21 spin-polarized electrons on Haldane's sphere at 2l = 39 with V₁ repulsion

N = 21 spin-polarized electrons share the 40 orbitals of one Landau level on a sphere, a finite shell with l = 39/2. That is one flux quantum below the value 2l = 2 N − 2 of the composite-fermion liquid ν = 1/2 state. With n_m the number of pairs of angular momentum 2l − m (m odd), and Haldane's pseudopotentials V_m as coefficients,
H = n₁.
Bound the ground-state energy E.

Bounds are rounded outwards (lower ones down, upper ones up), and the certificate's constant down. Gaps come from the printed numbers.

The 20 numbers n_m ≥ 0 sum to 210. Spread evenly over the pair states they give 20.73, the mean energy of all 1.3×10¹¹ states. The occupations 1000011111110000000011111111100000011110 of the L_z orbitals give E ≤ 14.14. An unrestricted determinant (0.7 s) gives E ≤ 13.15. Gaps to the best upper bound are given as shares of the 7.58 gained below that mean.

Minimizing ⟨H⟩ over mean n_m, under conditions that every state obeys, bounds E from below. The rank-k density multipole has the square G_k = 21 + 2 Σ R_k(m) n_m ≥ 0, where the 6j symbol in R_k(m) = 40(−1)^m{39/2 39/2 39−m; 39/2 39/2 k} makes it a polynomial in x = (39 − m)(40 − m)/799.5 − 1: R₁ = x, R₂ = (1599 x² + 2 x − 533)/1064. The 19 holes form h_m = n_m − (1/20) w_m ≥ 0 pairs in a channel of w_m states, so n₁ ≥ 77/20, n₃ ≥ 73/20, n₅ ≥ 69/20 and so on.
The G_k with k ≤ 5 leave the bound at the trivial 0.
With G₁, …, G₆ alone, the minimum 1.07 has n₁ ≈ 1.07, n₃ ≈ 56.32, n₉ ≈ 8.68, n₁₁ ≈ 69.69, n₂₁ ≈ 16.77, n₂₃ ≈ 45.95 and n₃₉ ≈ 11.52, where R₆ ≈ −0.402, −0.059, −0.135, −0.313, 0.242, 0.015, 1.000 and G₁ = G₂ = G₃ = G₄ = G₅ = G₆ = 0. Dually, with rounded multipliers, every V_m ≥ 0.1553 + 0.4716 R₁ + 0.6736 R₂ + 0.7281 R₃ + 0.6002 R₄ + 0.3807 R₅ + 0.1512 R₆, and Σ R_k n_m ≥ −10.5, so E ≥ 210·0.1553 − 10.5·3.0054 ≥ 1.05.
With G₁, …, G₈ alone, the minimum 1.72 has n₁ ≈ 1.725, n₃ ≈ 54.42, n₉ ≈ 21.88, n₁₁ ≈ 52.43, n₁₉ ≈ 8.55, n₂₁ ≈ 48.33, n₃₁ ≈ 15.25 and n₃₃ ≈ 7.41, where R₇ ≈ −0.458, 0.206, −0.291, −0.060, −0.157, −0.320, 0.338, 0.033 and G₁ = G₂ = G₃ = G₄ = G₅ = G₆ = G₇ = 0. Dually, again with rounded multipliers, every V_m ≥ 0.1713 + 0.4874 R₁ + 0.7028 R₂ + 0.7564 R₃ + 0.6421 R₄ + 0.4231 R₅ + 0.2000 R₆ + 0.0525 R₇, so E ≥ 210·0.1713 − 10.5·3.2643 ≥ 1.69.
With G₁, …, G₁₀ alone, the minimum 1.75 has n₁ ≈ 1.758, n₃ ≈ 54.31, n₉ ≈ 23.11, n₁₁ ≈ 50.46, n₁₉ ≈ 17.57, n₂₁ ≈ 36.62, n₂₉ ≈ 17.46, n₃₁ ≈ 3.65 and n₃₉ ≈ 5.06, where R₁₀ ≈ −0.287, 0.116, 0.111, −0.234, −0.089, −0.278, 0.046, −0.320, 1.000 and G₁ = G₂ = G₃ = G₄ = G₅ = G₆ = G₇ = G₁₀ = 0.
Each row gives the bound, and the multipole that its minimum violates most, both from unrounded n_m.
conditions | E ≥ | gap | worst multipole | time
G_k, k ≤ 5 | 0.00 | 173% | G₆ = −62 | 2 ms
G_k, k ≤ 6 | 1.07 | 159% | G₁₅ = −77 | 3 ms
G_k, k ≤ 8 | 1.72 | 151% | G₁₀ = −31 | 4 ms
G_k, k ≤ 10 | 1.75 | 150% | G₁₃ = −36 | 5 ms
G_k, k ≤ 12 | 1.79 | 150% | G₁₅ = −44 | 8 ms
G_k, k ≤ 16 | 3.51 | 127% | G₁₇ = −23 | 20 ms
G_k, k ≤ 20 | 4.01 | 121% | G₂₇ = −17 | 50 ms
G_k, k ≤ 28 | 4.04 | 120% | G₃₀ = −10 | 70 ms
G_k, k ≤ 39 | 4.04 | 120% | all ≥ 0 | 0.1 s
all G_k, holes | 4.07 | 120% | all ≥ 0 | 0.2 s

A rounded certificate for the full linear program subtracts
0.2389 G₁ + 0.3016 G₂ + 0.2728 G₃ + 0.1859 G₄ + 0.0904 G₅ + 0.0228 G₆ + 0.0022 G₁₁ + 0.0196 G₁₂ + 0.0584 G₁₃ + 0.1005 G₁₄ + 0.1178 G₁₅ + 0.1065 G₁₆ + 0.0699 G₁₇ + 0.0258 G₁₈ + 0.0027 G₂₇ + 0.0108 h₁₉ + 0.0039 h₃₁ + 0.0074 h₃₅
from H, leaving the constant −33.90302 and pair energies ≥ 0.18069. So E ≥ 210·0.18069 − 33.90302 ≥ 4.04. The best trial state's excess of 9.11 over that sits, by unrounded values, in G₄ (15%), G₃ (15%), G₁₅ (10%), G₅ (9%), G₁₄ (9%) and G₂ (9%), with the other 33% in smaller terms. The unrounded certificate, which isn't printed, proves the stronger 4.07.

For cubic O, O†O + OO† has no three-body part, so it constrains the n_m too. Its positivity for O = a†a†a† (T1: 54 blocks up to 7×7, 0.2 s) gives 6.71 (gap 85%). Adding O = a†a†a (T2: 58 blocks up to 20×20, 0.4 s) gives 9.05 (gap 54%). In all, 9.05 ≤ E ≤ 13.15, with the lower bound from the run with T2, whose own certificate isn't printed.

The mean n_m for m ≤ 19 at each optimum, and the structure factor from all the unrounded n_m (uncertified):
m | x | spread evenly | linear program | + T1, T2 | best trial
1 | 0.85 | 20.73 | 4.07 | 9.06 | 13.15
3 | 0.67 | 19.65 | 43.97 | 31.36 | 24.81
5 | 0.49 | 18.58 | 11.76 | 18.28 | 19.74
7 | 0.32 | 17.50 | 4.06 | 12.17 | 14.41
9 | 0.16 | 16.42 | 25.16 | 15.41 | 15.66
11 | 0.02 | 15.35 | 14.00 | 19.39 | 17.62
13 | −0.12 | 14.27 | 23.78 | 16.63 | 16.59
15 | −0.25 | 13.19 | 5.16 | 13.68 | 13.59
17 | −0.37 | 12.12 | 21.43 | 10.63 | 11.02
19 | −0.47 | 11.04 | 2.05 | 9.90 | 10.02
G_k/21 for k = 1, …, 12, linear program: 0, 0, 0, 0, 0, 0, 1.75, 2.60, 1.72, 1.53, 0, 0.
+ T1, T2: 0.00, 0.04, 0.09, 0.17, 0.29, 0.51, 1.33, 1.77, 1.08, 0.75, 0.56, 0.43.
Best trial: 0.05, 0.13, 0.23, 0.34, 0.45, 0.57, 0.99, 1.29, 0.69, 0.63, 0.58, 0.52.

Adding ⟨H⟩ ≤ 13.15 and extremizing each quantity proves that every ground state has 18.64 ≤ ⟨n₃⟩ ≤ 32.22, 4.07 ≤ ⟨G₈⟩ ≤ 55.87 and G₁ ≤ 19.2. As L(L + 1) = 399.75 G₁, its angular momentum is L ≤ 173/2, out of a possible 399/2.